A sum of squares for a cluster–Ising model on the complete bipartite graph of 2 + 4 sites

Each site has a spin ½ with Pauli matrices X, Y, Z, and a string is a product of these. Enclose the lowest eigenvalue E₀ of
  (a) H = −X₁Z₃Z₄Z₅Z₆ − X₂Z₃Z₄Z₅Z₆ − Z₁Z₂X₃ − Z₁Z₂X₄ − Z₁Z₂X₅ − Z₁Z₂X₆ + Z₁Z₃ + Z₁Z₄ + Z₁Z₅ + Z₁Z₆ + Z₂Z₃ + Z₂Z₄ + Z₂Z₅ + Z₂Z₆
  (b) H = −3X₁Z₃Z₄Z₅Z₆ − 3X₂Z₃Z₄Z₅Z₆ − 4Z₁Z₂X₃ − 4Z₁Z₂X₄ − 4Z₁Z₂X₅ − 4Z₁Z₂X₆ + Y₁Y₃ + Y₁Y₄ + Y₁Y₅ + Y₁Y₆ + Y₂Y₃ + Y₂Y₄ + Y₂Y₅ + Y₂Y₆

Bounds are rounded outwards (lower ones down, upper ones up). Unless stated otherwise, percentages come from the rounded numbers as printed.

(a) Giving each term its own lowest eigenvalue, E₀ ≥ −14. The aim is to write the energy as a constant plus squares A†A, whose means cannot be negative. H is unchanged by the site permutations (3 4 5 6), (1 2) and (3 4). Average the ground state over the group that these generate, and write ≃ between operators that then have equal means. Then H ≃ −2X₁Z₃Z₄Z₅Z₆ − 4Z₁Z₂X₃ + 8Z₁Z₃. In A†A, two strings with real coefficients leave a cross term only if they commute, and a relative factor i reverses that. Take
  A₁ = 10 − 3X₁Z₃Z₄Z₅Z₆ + X₂Z₃Z₄Z₅Z₆ − 4Z₁Z₂X₄ + 6Z₁Z₄ + 2Z₂Z₄
    A₁² = 166 − 60X₁Z₃Z₄Z₅Z₆ + 20X₂Z₃Z₄Z₅Z₆ − 80Z₁Z₂X₄ + 120Z₁Z₄ + 40Z₂Z₄ − 6X₁X₂ + 24Y₁Z₂Z₃Y₄Z₅Z₆ − 12X₁Z₂Z₃Z₅Z₆ − 8Z₁Y₂Z₃Y₄Z₅Z₆ + 12Z₁X₂Z₃Z₅Z₆ + 24Z₁Z₂ ≃ 166 − 40X₁Z₃Z₄Z₅Z₆ − 80Z₁Z₂X₃ + 160Z₁Z₃ − 6X₁X₂ + 16Y₁Z₂Y₃Z₄Z₅Z₆ + 24Z₁Z₂
  A₂ = X₁Z₃Z₄Z₅Z₆ + X₂Z₃Z₄Z₅Z₆ − 2Z₁Z₂X₃ + 2X₃
    A₂² = 10 + 2X₁X₂ − 4Y₁Z₂Y₃Z₄Z₅Z₆ − 4Z₁Y₂Y₃Z₄Z₅Z₆ − 8Z₁Z₂ ≃ 10 + 2X₁X₂ − 8Y₁Z₂Y₃Z₄Z₅Z₆ − 8Z₁Z₂
Let W = A₁² + 2A₂², and compare it with the energy term by term:
operator | coefficient in W | in 20H
X₁Z₃Z₄Z₅Z₆ | −40 | −40
Z₁Z₂X₃ | −80 | −80
Z₁Z₃ | 160 | 160
X₁X₂ | −6 + 2·2 = −2 | 0
Y₁Z₂Y₃Z₄Z₅Z₆ | 16 + 2·(−8) = 0 | 0
Z₁Z₂ | 24 + 2·(−8) = 8 | 0
1 | 166 + 2·10 = 186 | 0
So 20H ≃ W − 186 + 2X₁X₂ − 8Z₁Z₂. As ⟨W⟩ ≥ 0 and no string's mean exceeds 1 in size, E₀ ≥ (−186 − 2 − 8)/20 = −49/5 = −9.8.

For an upper bound, start from the uniform mixture with Z₂Z₃ = Z₁Z₄ = Z₂Z₅ = Z₁Z₆ = Z₂Z₆ = −1. With c = cos θ and s = sin θ, U = exp(iθG/2) has U†PU = cP + i·sPG if P anticommutes with G. Apply U in turn for
  G = Z₂Y₄, c₁ = 15/17, s₁ = 8/17
  G = Z₁Y₆, c₂ = 15/17, s₂ = 8/17
  G = Z₁Y₃, c₃ = 15/17, s₃ = 8/17
  G = Z₁Y₅, c₄ = 15/17, s₄ = 8/17
Only products of the fixed strings have nonzero means in the starting state, so ⟨X₁Z₃Z₄Z₅Z₆⟩ = ⟨X₂Z₃Z₄Z₅Z₆⟩ = 0, ⟨Z₁Z₂X₃⟩ = s₃ = 8/17, ⟨Z₁Z₂X₄⟩ = s₁ = 8/17, ⟨Z₁Z₂X₅⟩ = s₄ = 8/17, ⟨Z₁Z₂X₆⟩ = s₂ = 8/17, ⟨Z₁Z₃⟩ = ⟨Z₂Z₃⟩ = −c₃ = −15/17, ⟨Z₁Z₄⟩ = ⟨Z₂Z₄⟩ = −c₁ = −15/17, ⟨Z₁Z₅⟩ = ⟨Z₂Z₅⟩ = −c₄ = −15/17, ⟨Z₁Z₆⟩ = ⟨Z₂Z₆⟩ = −c₂ = −15/17. This gives ⟨H⟩ = −8/17 − 8/17 − 8/17 − 8/17 − 15/17 − 15/17 − 15/17 − 15/17 − 15/17 − 15/17 − 15/17 − 15/17 = −152/17 ≤ −8.9411.

Hence −9.8 ≤ E₀ ≤ −8.9411, a gap of 9.6% of the trial energy's depth below the spectrum's mean (at 0). Numerically (uncertified) E₀ ≈ −9.2698, so the lower bound has 62% of the slack. Of the unrounded lower bound's slack in the ground state, in shares rounded to add up, the squares in turn hold 45%, 25%, and the leftover terms 30%.

(b) Term by term, E₀ ≥ −30. Average as before. Then H ≃ −6X₁Z₃Z₄Z₅Z₆ − 16Z₁Z₂X₃ + 8Y₁Y₃. Take
  A₁ = 10 − 3X₂Z₃Z₄Z₅Z₆ − 7Z₁Z₂X₄ + Y₁Y₃ + 2Y₁Y₅ + Y₁Y₆
    A₁² = 164 − 60X₂Z₃Z₄Z₅Z₆ − 140Z₁Z₂X₄ + 20Y₁Y₃ + 40Y₁Y₅ + 20Y₁Y₆ + 42Z₁Y₂Z₃Y₄Z₅Z₆ + 4Y₃Y₅ + 2Y₃Y₆ + 4Y₅Y₆ ≃ 164 − 60X₁Z₃Z₄Z₅Z₆ − 140Z₁Z₂X₃ + 80Y₁Y₃ + 42Y₁Z₂Y₃Z₄Z₅Z₆ + 10Y₃Y₄
  A₂ = Y₃ − 6Y₄ + Y₅ + Y₆ − 5iZ₁Z₂Z₄
    A₂†A₂ = 64 − 12Y₃Y₄ + 2Y₃Y₅ + 2Y₃Y₆ − 12Y₄Y₅ − 12Y₄Y₆ − 60Z₁Z₂X₄ + 2Y₅Y₆ ≃ 64 − 30Y₃Y₄ − 60Z₁Z₂X₃
Let W = 3A₁² + A₂†A₂:
operator | in W | in 30H
X₁Z₃Z₄Z₅Z₆ | 3·(−60) = −180 | −180
Z₁Z₂X₃ | 3·(−140) − 60 = −480 | −480
Y₁Y₃ | 3·80 = 240 | 240
Y₁Z₂Y₃Z₄Z₅Z₆ | 3·42 = 126 | 0
Y₃Y₄ | 3·10 − 30 = 0 | 0
1 | 3·164 + 64 = 556 | 0
So 30H ≃ W − 556 − 126Y₁Z₂Y₃Z₄Z₅Z₆. Thus E₀ ≥ (−556 − 126)/30 = −341/15 ≥ −22.7334.

For an upper bound, take the state with Z₁Z₂X₃ = Z₁Z₂X₄ = Z₁Z₂X₅ = Z₁Z₂X₆ = X₁Z₃Z₄Z₅Z₆ = X₂Z₃Z₄Z₅Z₆ = 1. Only products of the fixed strings have nonzero means, so ⟨Y₁Y₃⟩ = ⟨Y₁Y₄⟩ = ⟨Y₁Y₅⟩ = ⟨Y₁Y₆⟩ = ⟨Y₂Y₃⟩ = ⟨Y₂Y₄⟩ = ⟨Y₂Y₅⟩ = ⟨Y₂Y₆⟩ = 0. This gives ⟨H⟩ = −3 − 3 − 4 − 4 − 4 − 4 = −22.

Hence −22.7334 ≤ E₀ ≤ −22, a gap of 3.3% of the trial energy's depth below the spectrum's mean (at 0). Numerically E₀ ≈ −22.2821, so the lower bound has 62% of the slack. The squares hold 58%, 31%, and the leftover terms 11%.